A local average in the two-species Widom–Rowlinson gas on the Lieb lattice

The infinite Lieb lattice has sites A, B and C in each cell (x,y). The bonds are A–B, A–B(−1,0), A–C, A–C(0,−1) and their translates, where a bare letter means cell 0. Each site is empty (0, with n = 0) or holds a particle a or b (n = 1). cᵢⱼ is 1 for two particles of different species and otherwise 0. The Boltzmann weight has a factor (1 − cᵢⱼ) for each bond. Bound ⟨nᵢ⟩ on site B, averaged over the lattice's symmetries, in any periodic Gibbs state.

Bounds are rounded outwards (lower ones down, upper ones up), and the gaps between them come from the printed numbers.

Averaging over lattice symmetries and permuting the species keeps a state Gibbs. In a Gibbs state any finite set of free sites has Boltzmann probabilities given its boundary (the Dobrushin–Lanford–Ruelle equations), but the boundary's distribution is unknown. So any quantity's average lies between its least and greatest conditional mean, and terms that average to zero by symmetry may be added to it first. The tables give these conditional means, with one boundary state for each distinct row of means, and in each ⟨X⟩ is the wanted average. Boundary states that break an exclusion, or leave the free sites no allowed state, cannot occur and are left out.

Let site 0 = B be free, with the boundary 1 = A, 2 = A(1,0). Take X = n₀.
boundary | odds 0:a:b | X
00 | 1:1:1 | 2/3
0a | 1:1:0 | 1/2
ab | 1:0:0 | 0
X is least at ab, so ⟨X⟩ ≥ 0. X is greatest at 00, so ⟨X⟩ ≤ 2/3.

Let sites 0 = B(−1,0) and 1 = A be free, with the boundary 2 = A(−1,0), 3 = B, 4 = C, 5 = C(0,−1). Take X = n₀, Y = n₁ and V = n₂. By symmetry ⟨Y⟩ = ⟨V⟩.
boundary | odds 00:0a:0b:a0:aa:b0:bb | X | Y | V | X − (4/21)(Y − V) | X + (1/6)(Y − V)
0000 | 1:1:1:1:1:1:1 | 4/7 | 4/7 | 0 | 0.463 | 2/3
000a | 1:1:0:1:1:1:0 | 3/5 | 2/5 | 0 | 0.524 | 2/3
00ab | 1:0:0:1:0:1:0 | 2/3 | 0 | 0 | 0.667 | 2/3
a000 | 1:1:1:1:1:0:0 | 2/5 | 3/5 | 1 | 0.476 | 0.333
a00a | 1:1:0:1:1:0:0 | 1/2 | 1/2 | 1 | 0.595 | 0.417
a00b | 1:0:1:1:0:0:0 | 1/3 | 1/3 | 1 | 29/63 | 0.222
a0ab | 1:0:0:1:0:0:0 | 1/2 | 0 | 1 | 0.690 | 0.333
X − (4/21)(Y − V) is least at a00b, so ⟨X⟩ ≥ 29/63. X + (1/6)(Y − V) is greatest at 0000, 000a and 00ab, so ⟨X⟩ ≤ 2/3.

Let sites 0 = B(−1,0), 1 = A and 2 = B be free, with the boundary 3 = A(−1,0), 4 = C, 5 = C(0,−1), 6 = A(1,0). Take X = (n₀ + n₂)/2, Y = n₁, V = (n₃ + n₆)/2 and W = (n₄ + n₅)/2. By symmetry ⟨Y⟩ = ⟨V⟩ and ⟨X⟩ = ⟨W⟩.
boundary | X | Y | V | W | X − (4/17)(Y − V) + (1/15)(X − W) | X − (5/27)(Y − V) + (5/28)(X − W)
0000 | 10/17 | 8/17 | 0 | 0 | 448/867 | 0.606
000a | 1/2 | 1/2 | 1/2 | 0 | 0.533 | 0.589
00a0 | 8/13 | 4/13 | 0 | 1/2 | 0.551 | 0.579
00aa | 11/20 | 2/5 | 1/2 | 1/2 | 0.577 | 0.577
00ab | 1/2 | 1/4 | 1/2 | 1/2 | 0.559 | 0.546
0aa0 | 8/13 | 4/13 | 0 | 1 | 0.517 | 0.490
0aaa | 11/20 | 2/5 | 1/2 | 1 | 0.544 | 0.488
0aab | 1/2 | 1/4 | 1/2 | 1 | 0.525 | 0.457
0ab0 | 2/3 | 0 | 0 | 1 | 0.644 | 17/28
0aba | 7/12 | 0 | 1/2 | 1 | 0.673 | 0.602
a00a | 4/9 | 5/9 | 1 | 0 | 0.579 | 0.606
a00b | 3/8 | 1/2 | 1 | 0 | 0.518 | 0.535
a0aa | 1/2 | 1/2 | 1 | 1/2 | 0.618 | 0.593
a0ab | 5/12 | 1/3 | 1 | 1/2 | 0.568 | 0.525
a0ba | 2/5 | 1/5 | 1 | 1/2 | 0.582 | 0.530
aaaa | 1/2 | 1/2 | 1 | 1 | 0.584 | 0.503
aaab | 5/12 | 1/3 | 1 | 1 | 0.535 | 0.436
aaba | 1/2 | 0 | 1 | 1 | 0.702 | 0.596
abba | 2/5 | 1/5 | 1 | 1 | 0.548 | 0.441
X − (4/17)(Y − V) + (1/15)(X − W) is least at 0000, so ⟨X⟩ ≥ 448/867. X − (5/27)(Y − V) + (5/28)(X − W) is greatest at 0ab0, so ⟨X⟩ ≤ 17/28.

Using every such identity gives a linear program for the boundary states' probabilities. Each row below adds one set of free sites, which replaces any that it contains. Gaps are relative to |⟨nᵢ⟩|, which is 0.562 at the last row's midpoint.
region added | unknowns | ⟨nᵢ⟩ ≥ | ⟨nᵢ⟩ ≤ | gap | time
each single site | 17 | 0.399 | 0.667 | 48% | 0.01 s
B(−1,0), A | 28 | 0.555 | 0.572 | 3.0% | 0.01 s
B(−1,0), A, B | 20 | 0.556 | 0.570 | 2.5% | 0.01 s
C(0,−1), B(−1,0), A | 45 | 0.558 | 0.570 | 2.1% | 0.03 s
C(0,−1), B(−1,0), A, B | 28 | 0.559 | 0.570 | 2.0% | 0.02 s
C(0,−1), B(−1,0), A, B, C | 13 | 0.559 | 0.570 | 2.0% | 0.01 s
C(0,−1), B(−1,0), A, B, C, A(0,1) | 205 | 0.5608 | 0.5629 | 0.37% | 0.8 s
B(−1,0), A, B, C, B(−1,1), A(0,1), B(0,1) | 321 | 0.5610 | 0.5628 | 0.32% | 2 s

In row 6, the range is [0.416, 0.620] from one region and its own symmetries alone, [0.559, 0.570] with identities between single sites and the same with those between pairs. The largest shifts, in total variation, that each neighbour alone can cause in a site's distribution sum to as much as 4×1/2 = 2.00, so Dobrushin's criterion does not apply. With an added weight w^(nᵢ) for each site, row 6 gives [0.512, 0.522] at w = 4/5, [0.531, 0.542] at w = 7/8, [0.586, 0.599] at w = 8/7 and [0.604, 0.617] at w = 5/4.